Is there a gap in a chain of 4 species with biased exchange?

Each site of an infinite chain has the states |0⟩, |1⟩, |2⟩, |3⟩, and H = Σhᵢ, where hᵢ acts on 2 consecutive sites as P₁ + P₂ + P₃ + P₄ + P₅ + P₆, with orthogonal projectors on
P₁: |01⟩ − 2|10⟩
P₂: 2|02⟩ − 3|20⟩
P₃: 2|03⟩ − 3|30⟩
P₄: |12⟩ − 2|21⟩
P₅: |13⟩ − 2|31⟩
P₆: |23⟩ − 2|32⟩
Bound Δ, the infimum of the positive spectrum over all finite defects and domain walls between zero-energy states.

All bounds are rounded outwards (lower ones down, upper ones up). The factor after “at least” comes from the printed bounds, and is rounded down.

The moves conserve the counts N(1), N(2) and N(3). Up to period 3, the repeating patterns on which no term acts are 0, 1, 2 and 3.

Upper bounds. H maps a finite defect in such patterns only to other shapes and positions of it, and any positive level among these is at least Δ (z is the Bloch phase per step, tried at ±1). A search of hundreds of defects for low levels gave these examples:
- …000 1 000… only hops, in steps of 1. On it 5H = 5 − 2z − 2z⁻¹. At z = 1 this is 1/5.
- …000 2 000… only hops, in steps of 1. On it 13H = 13 − 6z − 6z⁻¹. At z = 1 this is 1/13.

On 3 sites, h₁+h₂ splits the strings on which it acts into connected classes:
001 010 100 (and 7 more with this spectrum): [[1,−2,0], [−2,5,−2], [0,−2,4]]/5, eigenvalues 0, 3/5, 7/5
002 020 200 (and 3 more with this spectrum): [[4,−6,0], [−6,13,−6], [0,−6,9]]/13, eigenvalues 0, 7/13, 19/13
012 021 102 120 201 210 (and 1 more with this spectrum): [[26,−26,−26,0,0,0], [−26,72,0,0,−30,0], [−26,0,72,−30,0,0], [0,0,−30,58,0,−26], [0,−30,0,0,58,−26], [0,0,0,−26,−26,104]]/65, characteristic polynomial x(x − 2)(325x² − 650x + 252)², eigenvalues 0, (65 − √949)/65 (×2), (65 + √949)/65 (×2), 2
023 032 203 230 302 320: [[33,−26,−30,0,0,0], [−26,72,0,0,−30,0], [−30,0,65,−30,0,0], [0,0,−30,58,0,−26], [0,−30,0,0,65,−30], [0,0,0,−26,−30,97]]/65, eigenvalues 0, 7/13 (×2), 19/13 (×2), 2
123 132 213 231 312 321: [[2,−2,−2,0,0,0], [−2,5,0,0,−2,0], [−2,0,5,−2,0,0], [0,0,−2,5,0,−2], [0,−2,0,0,5,−2], [0,0,0,−2,−2,8]]/5, eigenvalues 0, 3/5 (×2), 7/5 (×2), 2

Lower bounds. Let εₘ be the least nonzero level of m consecutive terms with open ends. Terms more than 1 apart commute, so their products are ≥ 0, and ‖h‖ ≤ 1. Squaring the block and adding its translates, as Knabe did, then gives Δ ≥ (mεₘ − 1)/(m − 1). Gosset and Mozgunov's weights j(m + 1 − j) on the terms give (35/32)(ε₅ − 1/7) at m = 5. A semidefinite program also finds a γ for which H² − γH splits into positive m-term pieces and positive distant products, so Δ ≥ γ.
m | largest matrix | εₘ ≥ | in the class of | Knabe | Gosset–Mozgunov | unknowns in the program | γ | seconds
2 | 6 | 0.5260 | 012 | 0.052 | 0.052 | 6 | 0.0769230 | 0.04
3 | 24 | 0.3367 | 0012 | 0.00505 | 0.0509 | – | not run | 0.01
4 | 60 | 0.2454 | 00012 | none | 0.0540 | – | not run | 0.04
5 | 180 | 0.1949 | 000012 | none | 0.0569 | – | not run | 0.2

A short certificate, checked exactly, is M = {h₁,h₂} + ΣᵢΣ_P aᵢ(P) Pᵢ ≥ 0, where h = ΣP:
projector | a₁, a₂ | 1 − Σa
P₁ | 2/3, 10/39 | 1/13
P₂, P₃ | 6/13, 6/13 | 1/13
P₄, P₅, P₆ | 1/3, 23/39 | 1/13
The anticommutators have total weight 1 at distance 1, as in H², and farther terms commute and have products ≥ 0. So the translates of M add up to at most H² − (1/13)H, and Δ ≥ 1/13. On each class of connected states on which a term acts, M is
001 010 100 (and 1 more with this spectrum): [[50,−178,156], [−178,642,−572], [156,−572,520]]/975, characteristic polynomial x(24375x² − 30300x + 224), eigenvalues 0, 0.00744, 1.24
002 020 200 (and 3 more with this spectrum): [[24,−60,36], [−60,150,−90], [36,−90,54]]/169, eigenvalues 0 (×2), 228/169
012 021 102 120 201 210 (and 1 more with this spectrum): eigenvalues 0, 0.0110, 0.0217, 1.43, 1.47, …
023 032 203 230 302 320: [[971,−1222,−1134,540,468,0], [−1222,2804,468,0,−1836,540], [−1134,468,2250,−1584,0,468], [540,0,−1584,1681,468,−1742], [468,−1836,0,468,2250,−2286], [0,540,468,−1742,−2286,4294]]/2535, eigenvalues 0 (×2), 0.0130, 228/169, 1.39, 2.87
112 121 211 (and 5 more with this spectrum): [[115,−308,156], [−308,837,−442], [156,−442,260]]/975, characteristic polynomial x(24375x² − 30300x + 749), eigenvalues 0, 0.0252, 1.22
123 132 213 231 312 321: [[258,−386,−286,156,156,0], [−386,837,156,0,−520,156], [−286,156,687,−620,0,156], [156,0,−620,837,156,−754], [156,−520,0,156,687,−854], [0,156,156,−754,−854,1968]]/975, characteristic polynomial x(13x − 38)(24375x² − 30300x + 749)², eigenvalues 0, 0.0252 (×2), 1.22 (×2), 38/13

The certificate meets the last defect's level, so Δ = 1/13 exactly. The level ε₅ exceeds Δ by a factor of at least 2.5.